Sharing the field among bonds: the XYZ model in a field on an open chain of three sites

Each site has a spin ½ with Pauli matrices X, Y, Z, and a string is a product of these. Enclose the lowest eigenvalue E₀ of
  (a) H = −5X₁X₂ + Y₁Y₂ + Z₁Z₂ − 5X₂X₃ + Y₂Y₃ + Z₂Z₃ − 4Z₁ − Z₂ − 4Z₃
  (b) H = −5X₁X₂ − 2Y₁Y₂ − Z₁Z₂ − 7X₂X₃ − Y₂Y₃ + Z₂Z₃ − 2Z₁ − 6Z₂ − 4Z₃
  (c) H = 3X₁X₂ − 2Y₁Y₂ + 2Z₁Z₂ + 3X₂X₃ − 2Y₂Y₃ + 2Z₂Z₃ − 4Z₁ − 6Z₂ − 4Z₃
  (d) H = 3X₁X₂ + Y₁Y₂ − Z₁Z₂ + 3X₂X₃ + Y₂Y₃ − Z₂Z₃ − 2Z₁ − 4Z₂ − 2Z₃

Bounds are rounded outwards (lower ones down, upper ones up). Percentages come from the rounded numbers as printed.

(a) Giving each term its own lowest eigenvalue, E₀ ≥ −23. On one bond, ZZ = q = ±1 is conserved, so YY = −qXX and the second Z is q times the first. That leaves two anticommuting strings, so xXX + yYY + zZZ with fields −b and −b′ has the lowest level qz − √((x − qy)² + (b + qb′)²), listed below for q = 1 and then −1. Each site's field may be divided among its bonds so as to raise the total. Split H into the left sides of
  −5X₁X₂ + Y₁Y₂ + Z₁Z₂ − 4Z₁ − (1/2)Z₂ ≥ min(1 − √(6² + (9/2)²), −1 − √(4² + (7/2)²)) = −13/2
  −5X₂X₃ + Y₂Y₃ + Z₂Z₃ − (1/2)Z₂ − 4Z₃ ≥ −13/2
So E₀ ≥ −13.

For an upper bound, take the state (unnormalized, with Z = 1 on ↑):
  4|↑↑↑⟩ + 2|↑↓↓⟩ + |↓↑↓⟩ + 2|↓↓↑⟩ on sites 1, 2 and 3, with ⟨Z₁⟩ = ⟨Z₃⟩ = ⟨Z₁Z₂⟩ = ⟨Z₂Z₃⟩ = 3/5, ⟨Z₂⟩ = 9/25, ⟨X₁X₂⟩ = ⟨X₂X₃⟩ = 4/5, ⟨Y₁Y₂⟩ = ⟨Y₂Y₃⟩ = −12/25
This gives ⟨H⟩ = −5·(4/5) − 12/25 + 3/5 − 5·(4/5) − 12/25 + 3/5 − 4·(3/5) − 9/25 − 4·(3/5) = −12.92.

Hence −13 ≤ E₀ ≤ −12.92, a gap of 0.62% of the trial energy's depth below the spectrum's mean (at 0). Numerically (uncertified) E₀ ≈ −12.9288, so the lower bound has 89% of the slack.

(b) Term by term, E₀ ≥ −29. Split H into the left sides of
  −5X₁X₂ − 2Y₁Y₂ − Z₁Z₂ − 2Z₁ − 2Z₂ ≥ min(−1 − √(3² + 4²), 1 − √(7² + 0²)) = −6
  −7X₂X₃ − Y₂Y₃ + Z₂Z₃ − 4Z₂ − 4Z₃ ≥ min(1 − √(6² + 8²), −1 − √(8² + 0²)) = −9
So E₀ ≥ −15.

Both values of q tie on every bond, as these fields are tuned to make a product state exact. With ⟨Z⟩ = 1/2 and ⟨X⟩ = √3/2 on every site, ⟨H⟩ = −12·(3/4) − 12·(1/2) = −15. The bounds meet, so E₀ = −15.

(c) Term by term, E₀ ≥ −28. Split H into the left sides of
  3X₁X₂ − 2Y₁Y₂ + 2Z₁Z₂ − 4Z₁ − 3Z₂ ≥ min(2 − √(5² + 7²), −2 − √(1² + 1²)) = 2 − √74
  3X₂X₃ − 2Y₂Y₃ + 2Z₂Z₃ − 3Z₂ − 4Z₃ ≥ 2 − √74
So E₀ ≥ 4 − 2√74 ≥ −13.2047.

For an upper bound, take the state:
  4|↑↑↑⟩ − |↑↓↓⟩ − |↓↓↑⟩ on sites 1, 2 and 3, with ⟨Z₁⟩ = ⟨Z₃⟩ = ⟨Z₁Z₂⟩ = ⟨Z₂Z₃⟩ = 8/9, ⟨Z₂⟩ = 7/9, ⟨X₁X₂⟩ = ⟨X₂X₃⟩ = −4/9, ⟨Y₁Y₂⟩ = ⟨Y₂Y₃⟩ = 4/9
This gives ⟨H⟩ = 3·(−4/9) − 2·(4/9) + 2·(8/9) + 3·(−4/9) − 2·(4/9) + 2·(8/9) − 4·(8/9) − 6·(7/9) − 4·(8/9) = −38/3 ≤ −12.6666.

Hence −13.2047 ≤ E₀ ≤ −12.6666, a gap of 4.2% of the trial energy's depth below the spectrum's mean (at 0). Numerically E₀ ≈ −12.7007, so the lower bound has 94% of the slack.

(d) Term by term, E₀ ≥ −18. Split H into the left sides of
  3X₁X₂ + Y₁Y₂ − Z₁Z₂ − 2Z₁ − 2Z₂ ≥ min(−1 − √(2² + 4²), 1 − √(4² + 0²)) = −1 − 2√5
  3X₂X₃ + Y₂Y₃ − Z₂Z₃ − 2Z₂ − 2Z₃ ≥ −1 − 2√5
So E₀ ≥ −2 − 4√5 ≥ −10.9443.

For an upper bound, take the state:
  6|↑↑↑⟩ − |↑↓↓⟩ + |↓↑↓⟩ − |↓↓↑⟩ on sites 1, 2 and 3, with ⟨Z₁⟩ = ⟨Z₂⟩ = ⟨Z₃⟩ = ⟨Z₁Z₂⟩ = ⟨Z₂Z₃⟩ = 35/39, ⟨X₁X₂⟩ = ⟨X₂X₃⟩ = −14/39, ⟨Y₁Y₂⟩ = ⟨Y₂Y₃⟩ = 10/39
This gives ⟨H⟩ = 3·(−14/39) + 10/39 − 35/39 + 3·(−14/39) + 10/39 − 35/39 − 2·(35/39) − 4·(35/39) − 2·(35/39) = −138/13 ≤ −10.6153.

Hence −10.9443 ≤ E₀ ≤ −10.6153, a gap of 3.1% of the trial energy's depth below the spectrum's mean (at 0). Numerically E₀ ≈ −10.6594, so the lower bound has 87% of the slack.